Model of an ion on sidebands of two modes with a Stark term: which of two sectors lies lower

A doublet (σz = ±1, σ₊ = σ₋† = |↑⟩⟨↓|) couples to untruncated oscillators a and b. In units of a's quantum,
H = a†a + 0.5b†b + 0.1σz − 0.25σz a†a + 0.4(a²σ₊ + a†²σ₋) + 0.8(b†σ₊ + bσ₋).
E₁ is the lowest energy among the states that H connects to |0,0,↓⟩ (no quanta in a, none in b), and E₂ the same for |0,1,↓⟩. Enclose E₂ − E₁.

Bounds are rounded outwards (lower ones down, upper ones up), and pivots are rounded down. Gaps come from the printed numbers.

First sector. a²σ₊ annihilates |0,0,↓⟩, and b†σ₊ and a†²σ₋ alternately generate |0,0,↓⟩, |0,1,↑⟩, |2,1,↓⟩, |2,2,↑⟩, |4,2,↓⟩, …. In this chain d(n) = ⟨n|H|n⟩ and β(n) = ⟨n−1|H|n⟩², counting sites from 0.
|2j,j,↓⟩: d(2j) = 2j + 0.5j − 0.1 + 0.25(2j) = 3j − 0.1, β(2j) = 0.16(2j)(2j−1).
|2j,j+1,↑⟩: d(2j+1) = 2j + 0.5(j+1) + 0.1 − 0.25(2j) = 2j + 0.6, β(2j+1) = 0.64(j+1).
Thus d = −0.1, 0.6, 2.9, 2.6, 5.9, 4.6, 8.9, 6.6, … and β = 0, 0.64, 0.32, 1.28, 1.92, 1.92, 4.8, 2.56, ….

Second sector. a²σ₊ annihilates |0,1,↓⟩, and b†σ₊ and a†²σ₋ alternately generate |0,1,↓⟩, |0,2,↑⟩, |2,2,↓⟩, |2,3,↑⟩, |4,3,↓⟩, ….
|2j,j+1,↓⟩: d(2j) = 2j + 0.5(j+1) − 0.1 + 0.25(2j) = 3j + 0.4, β(2j) = 0.16(2j)(2j−1).
|2j,j+2,↑⟩: d(2j+1) = 2j + 0.5(j+2) + 0.1 − 0.25(2j) = 2j + 1.1, β(2j+1) = 0.64(j+2).
Thus d = 0.4, 1.1, 3.4, 3.1, 6.4, 5.1, 9.4, 7.1, … and β = 0, 1.28, 0.32, 1.92, 1.92, 2.56, 4.8, 3.2, ….

In the first sector, ψ = (50, −35, 6, −2) has Σψ² = 3765 and Σdψ² = −250 + 735 + 104.4 + 10.4 = 599.8, and the links subtract 2(1750√0.64 + 210√0.32 + 12√1.28) ≥ 3064.7, so ⟨H⟩ ≤ (599.8 − 3064.7)/3765 ≤ −0.654. For any weight q > 0, a link can lower the energy by at most qψ(n)² + (β/q)ψ(n−1)², by a completed square. So H ≥ diag R, with R(n) = d(n) − q(n) − β(n+1)/q(n+1) and q(0) = 0. In the second sector, q(2j) = 2j and q(2j+1) = j+2 give
R(2j) = 3j + 0.4 − 2j − 0.64 = j − 0.24,
R(2j+1) = 2j + 1.1 − (j+2) − 0.16(2j+1) = 0.68j − 1.06.
Beyond site 3, R(n) ≥ R(5) = 0.3 ≥ x = −0.471, so there the pivots of H − x, eliminated inwards by p(n) = d(n) − x − β(n+1)/p(n+1), are at least q(n). From q(4) = 4, rounding down:
p(3): 3.571 − 1.92/4 → 3.091
p(2): 3.871 − 1.92/3.091 → 3.249
p(1): 1.571 − 0.32/3.249 → 1.472
p(0): 0.871 − 1.28/1.472 → 0.001
All are positive, so E₂ ≥ −0.471 > −0.654 ≥ E₁.

Conversely, for E₂, ψ = (50, −38, 7, −3) has Σψ² = 4002 and Σdψ² = 1000 + 1588.4 + 166.6 + 27.9 = 2782.9, and the links subtract 2(1900√1.28 + 266√0.32 + 21√1.92) ≥ 4658.3, so ⟨H⟩ ≤ (2782.9 − 4658.3)/4002 ≤ −0.468. For E₁, q(2j) = 1.25(2j) and q(2j+1) = 1.25(j+1) give
R(2j) = 3j − 0.1 − 1.25(2j) − 0.512 = 0.5j − 0.612,
R(2j+1) = 2j + 0.6 − 1.25(j+1) − 0.128(2j+1) = 0.494j − 0.778.
Beyond site 3, R(n) ≥ R(5) = 0.21 ≥ x = −0.657, and from q(4) = 5:
p(3): 3.257 − 1.92/5 → 2.873
p(2): 3.557 − 1.28/2.873 → 3.111
p(1): 1.257 − 0.32/3.111 → 1.154
p(0): 0.557 − 0.64/1.154 → 0.002
Hence 0.183 ≤ E₂ − E₁ ≤ −0.468 + 0.657 = 0.189.

With more digits, and the two gaps' sum relative to the splitting of about 0.186:
last site kept | E₁ | E₂ | both gaps/splitting | decided | time
1 | [−0.664, −0.623] | [−0.494, −0.434] | 0.54 | yes | 9 ms
2 | [−0.6561, −0.6512] | [−0.4702, −0.4641] | 0.059 | yes | 8 ms
3 | [−0.65535, −0.65479] | [−0.46992, −0.46900] | 0.0080 | yes | 6 ms
4 | [−0.655239, −0.655199] | [−0.469555, −0.469498] | 5.2e-4 | yes | 7 ms
5 | [−0.6552308, −0.6552267] | [−0.4695445, −0.4695373] | 6.1e-5 | yes | 10 ms
So 0.185682 ≤ E₂ − E₁ ≤ 0.185694 from the last row, against 0.5 without the coupling. The last row's upper states have ⟨a†a⟩ ≈ 0.0246, ⟨b†b⟩ ≈ 0.335 and ⟨σz⟩ ≈ −0.355, against ⟨a†a⟩ ≈ 0.0261, ⟨b†b⟩ ≈ 1.38 and ⟨σz⟩ ≈ −0.263 (uncertified).

With the couplings scaled by λ:
λ | E₂ − E₁
0.25 | [0.452, 0.453]
0.5 | [0.364, 0.365]
0.75 | [0.274, 0.275]
1 | [0.185, 0.186]
1.25 | [0.0997, 0.0998]
1.5 | [0.0161, 0.0162]
2 | [−0.140, −0.139]
Both levels are continuous in λ, so they cross between λ = 1.5 and 2.